Width of the first band of the optical superlattice 6 cos 4x + 8 cos 6x − 3 cos 8x

An atom on the infinite line has H = −d²/dx² + V with V = 6 cos 4x + 8 cos 6x − 3 cos 8x, of period π, in recoil units. Bound the width of band 1, counting the lowest as 1.

Bounds are rounded outwards (lower ones down, upper ones up). Percentages, and bounds on the width for this V, come from the printed numbers.

V is even, so by Floquet theory gap n lies between the levels aₙ and bₙ that grow out of cos nx and sin nx. Band 1 runs from a₀ to min(a₁, b₁), and bounding all three as below shows that these are a₀ and a₁. Subdividing the period proves V ≥ v = −12.4, against −17 from the amplitudes alone.

a₀ is the lowest level among 1, cos 2x, cos 4x, …, where
V × 1 = 6 cos 4x + 8 cos 6x − 3 cos 8x
V cos 2x = 3 cos 2x + 4 cos 4x + 1.5 cos 6x + 4 cos 8x − 1.5 cos 10x
V cos 4x = 3 + 4 cos 2x − 1.5 cos 4x + 3 cos 8x + 4 cos 10x − 1.5 cos 12x
V cos 6x = 4 + 1.5 cos 2x + 3 cos 10x + 4 cos 12x − 1.5 cos 14x
V cos 8x = −1.5 + 4 cos 2x + 3 cos 4x + 3 cos 12x + 4 cos 14x − 1.5 cos 16x
Twice the mean of f(H − E)g, for f and g up to cos 8x, is the matrix

  [−2E, 0, 6, 8, −3]
  [0, 7 − E, 4, 1.5, 4]
  [6, 4, 14.5 − E, 0, 3]
  [8, 1.5, 0, 36 − E, 0]
  [−3, 4, 3, 0, 64 − E]

At E = −2.192 its pivots in Gaussian elimination (exact in sign) are 4.38, 9.19, 6.74, 3.38 and −0.377. As one is negative, min–max gives a₀ < −2.192. On the omitted waves H − E ≥ q² + v − E, where q ≥ 10 is the wave number. So the Schur complement is at least the matrix minus Σ uuᵀ/(q² + v − E), with u each wave's column of couplings. For the lower bound take E = −2.228:

omitted | u | denominator
cos 10x | (0, −1.5, 4, 3, 0) | 100 − 12.4 + 2.228 = 89.828
cos 12x | (0, 0, −1.5, 4, 3) | 144 − 12.4 + 2.228 = 133.828
cos 14x | (0, 0, 0, −1.5, 4) | 196 − 12.4 + 2.228 = 185.828
cos 16x | (0, 0, 0, 0, −1.5) | 256 − 12.4 + 2.228 = 245.828

The entries that change are
(2, 2): 9.228 − 2.25/89.828 ≈ 9.20295
(2, 3): 4 + 6/89.828 ≈ 4.06679
(2, 4): 1.5 + 4.5/89.828 ≈ 1.55010
(3, 3): 16.728 − 16/89.828 − 2.25/133.828 ≈ 16.53307
(3, 4): 0 − 12/89.828 + 6/133.828 ≈ −0.08875
(3, 5): 3 + 4.5/133.828 ≈ 3.03363
(4, 4): 38.228 − 9/89.828 − 16/133.828 − 2.25/185.828 ≈ 37.99614
(4, 5): 0 − 12/133.828 + 6/185.828 ≈ −0.05738
(5, 5): 66.228 − 9/133.828 − 16/185.828 − 2.25/245.828 ≈ 66.06550

The pivots become 4.46, 9.20, 6.66, 3.35 and 0.722. As none is negative, a₀ ≥ −2.228.

a₁ is the lowest level among cos x, cos 3x, cos 5x, …, where
V cos x = 3 cos 3x + 7 cos 5x + 2.5 cos 7x − 1.5 cos 9x
V cos 3x = 3 cos x + 4 cos 3x − 1.5 cos 5x + 3 cos 7x + 4 cos 9x − 1.5 cos 11x
V cos 5x = 7 cos x − 1.5 cos 3x + 3 cos 9x + 4 cos 11x − 1.5 cos 13x
V cos 7x = 2.5 cos x + 3 cos 3x + 3 cos 11x + 4 cos 13x − 1.5 cos 15x
V cos 9x = −1.5 cos x + 4 cos 3x + 3 cos 5x + 3 cos 13x + 4 cos 15x − 1.5 cos 17x
Up to cos 9x the matrix is

  [1 − E, 3, 7, 2.5, −1.5]
  [3, 13 − E, −1.5, 3, 4]
  [7, −1.5, 25 − E, 0, 3]
  [2.5, 3, 0, 49 − E, 0]
  [−1.5, 4, 3, 0, 81 − E]

At E = −1.802 its pivots are 2.80, 11.6, 2.33, 33.2 and −0.0519. As one is negative, a₁ < −1.802. For the lower bound take E = −1.81:

omitted | u | denominator
cos 11x | (0, −1.5, 4, 3, 0) | 121 − 12.4 + 1.81 = 110.41
cos 13x | (0, 0, −1.5, 4, 3) | 169 − 12.4 + 1.81 = 158.41
cos 15x | (0, 0, 0, −1.5, 4) | 225 − 12.4 + 1.81 = 214.41
cos 17x | (0, 0, 0, 0, −1.5) | 289 − 12.4 + 1.81 = 278.41

The entries that change are
(2, 2): 14.81 − 2.25/110.41 ≈ 14.78962
(2, 3): −1.5 + 6/110.41 ≈ −1.44566
(2, 4): 3 + 4.5/110.41 ≈ 3.04076
(3, 3): 26.81 − 16/110.41 − 2.25/158.41 ≈ 26.65088
(3, 4): 0 − 12/110.41 + 6/158.41 ≈ −0.07081
(3, 5): 3 + 4.5/158.41 ≈ 3.02841
(4, 4): 50.81 − 9/110.41 − 16/158.41 − 2.25/214.41 ≈ 50.61699
(4, 5): 0 − 12/158.41 + 6/214.41 ≈ −0.04777
(5, 5): 82.81 − 9/158.41 − 16/214.41 − 2.25/278.41 ≈ 82.67048

The pivots become 2.81, 11.6, 2.35, 33.0 and 0.563. As none is negative, a₁ ≥ −1.81.

So 0.382 ≤ a₁ − a₀ ≤ 0.426. With other numbers of waves in each sector:

waves | a₀ | a₁ | uncertainty/width | time
1 | [−8.5, 0.1] | [−5.8, 1.1] | 3739% | 2 ms
2 | [−4.2, 0.1] | [−3.2, 0.3] | 1882% | 2 ms
3 | [−2.7, −1.2] | [−1.85, −1.63] | 415% | 2 ms
4 | [−2.25, −2.11] | [−1.83, −1.68] | 70% | 2 ms
5 | [−2.228, −2.192] | [−1.8093, −1.8020] | 10% | 2 ms
6 | [−2.22315, −2.22221] | [−1.8087, −1.8075] | 0.52% | 2 ms
7 | [−2.22314, −2.22223] | [−1.80857, −1.80833] | 0.28% | 2 ms
8 | [−2.2230848, −2.2230802] | [−1.8085543, −1.8085483] | 0.0026% | 2 ms
9 | [−2.2230847, −2.2230814] | [−1.8085541, −1.8085526] | 0.0012% | 2 ms
10 | [−2.22308456, −2.22308432] | [−1.80855401, −1.80855399] | 6.3×10⁻⁵% | 2 ms

The width therefore lies in [0.41453031, 0.41453057], about 41% of the free value 1 − 0. Against a₁ ≈ −1.808554, the upper bound from five waves, −1.802071, is 0.006483 too high and the lower one, −1.809214, is 0.000660 too low. Using the smallest denominator throughout would leave it 0.001232 too low. Aronszajn's projection of V − v on the same waves leaves it 0.000413 too low.

A band's Wannier function is centred on x = 0 if its two edges have the same parity, and on π/2 otherwise (Kohn, Zak). Certified with up to 24 waves, and rounded outwards:

band | bottom | top | centre
1 | a₀ ≥ −2.23 | a₁ ≤ −1.80 | 0
2 | b₁ ≥ −1.41 | b₂ ≤ −0.77 | 0
3 | a₂ ≥ 5.41 | b₃ ≤ 6.20 | π/2

Changing one amplitude:

amplitude of cos 8x | width of band 1
3 | [0.345, 0.346]
0 | [0.384, 0.385]
−1.5 | [0.400, 0.401]
−3 | [0.414, 0.415]
−6 | [0.434, 0.435]
−9 | [0.442, 0.443]